An interlayer exciton in a magnetic field

The carriers' planes are d = 5 apart, so v = 1/√(r² + 25). In excitonic units the relative motion in the continuum plane has H = −½∇² + V, with V = −v + 0.0078125r² for equal masses and zero pseudomomentum in a field B = 0.25. Enclose E, the third level with angular momentum m = 0.

Bounds are rounded outwards (lower ones down, upper ones up), and coefficients so as to lower each tangent and raise the parabola. Gaps and percentages come from the printed numbers.

Near 0, v ≈ 0.2 − 0.004r², and far out v ≈ 1/r − 12.5/r³. Since V ≥ −1/r, the Coulomb level with two nodes, n = 5/2, gives E ≥ −1²/(2·2.5²) = −2/25. V is convex in 1/r, so it lies above its tangent at r = 4.3, 0.3461 − 1.52/r. Hence E ≥ 0.3461 − 1.52²/(2·2.5²) ≥ 0.1612. V is concave in r², so it lies below the parabola −0.1658 + 0.008862r² that touches at r = 6. Its frequency is ω = √0.017724, so E ≤ −0.1658 + 5ω ≤ 0.4999.

Some values, each from the unrounded v:
r | r·v | V | tangent | parabola
0.2 | 0.0400 | −0.200 | −7.25 | −0.165
0.6 | 0.119 | −0.196 | −2.19 | −0.163
1 | 0.196 | −0.188 | −1.17 | −0.157
3 | 0.514 | −0.101 | −0.161 | −0.0860
4 | 0.625 | −0.0312 | −0.0339 | −0.0240
6 | 0.768 | 0.153 | 0.0928 | 0.153
8 | 0.848 | 0.394 | 0.156 | 0.401
10 | 0.894 | 0.692 | 0.194 | 0.720
30 | 0.986 | 7.00 | 0.295 | 7.81

Temple's E ≥ ⟨H⟩ − variance/(ρ − ⟨H⟩) needs a floor ρ under all but three levels of m = 0. The tangent at r = 5.2, with n = 7/2, gives 0.5671 − 2.572²/(2·3.5²) ≥ 0.297, which is below E. Counting nodes in a staircase below V gives ρ = 0.737.

Lehmann's and Ritz's bounds from (1 + αr)exp(−αr), with a geometric sequence of α chosen afresh in each row. The moments (uncertified) are Ritz's, and the variance is that of the mixture with the highest Temple bound. Gaps are relative to the last ⟨v⟩.
functions | first α | ratio | ⟨r⟩ | ⟨v⟩ | variance | lower | upper | gap/⟨v⟩ | seconds, given the α
3 | 0.54 | 1.2 | 6.30 | 0.132 | 0.047 | 0.20 | 0.64 | 3.2 | 0.05
4 | 0.7 | 1.2 | 5.59 | 0.138 | 0.042 | 0.32 | 0.54 | 1.6 | 0.05
5 | 0.7 | 1.3 | 5.54 | 0.138 | 0.025 | 0.40 | 0.52 | 0.88 | 0.06
7 | 0.9 | 1.2 | 5.68 | 0.136 | 0.0051 | 0.476 | 0.496 | 0.15 | 0.08
10 | 0.6 | 1.2 | 5.54 | 0.137 | 0.0012 | 0.4864 | 0.4894 | 0.022 | 0.1
14 | 0.4 | 1.2 | 5.56 | 0.137 | 8.0e-5 | 0.48865 | 0.48895 | 0.0022 | 0.09
19 | 0.3 | 1.2 | 5.56 | 0.137 | 4.1e-5 | 0.488820 | 0.488917 | 7.1e-4 | 0.2

So 0.488820 ≤ E ≤ 0.488917. Half of the variance comes from r < 11 with three functions, and from r < 6.7 with 19. Relative to ⟨v⟩, the earlier lower bounds fall short of the best upper one by 415% (Coulomb) and 239% (tangent).

Varying d:
d | tangent | parabola | lower | upper
1.75 | 0.0895 | 0.4685 | 0.40932 | 0.40951
3.5 | 0.1315 | 0.4845 | 0.46133 | 0.46158
5 | 0.1612 | 0.4999 | 0.48882 | 0.48892
7 | 0.1912 | 0.5187 | 0.51384 | 0.51418
14 | 0.244 | 0.56 | 0.55917 | 0.55957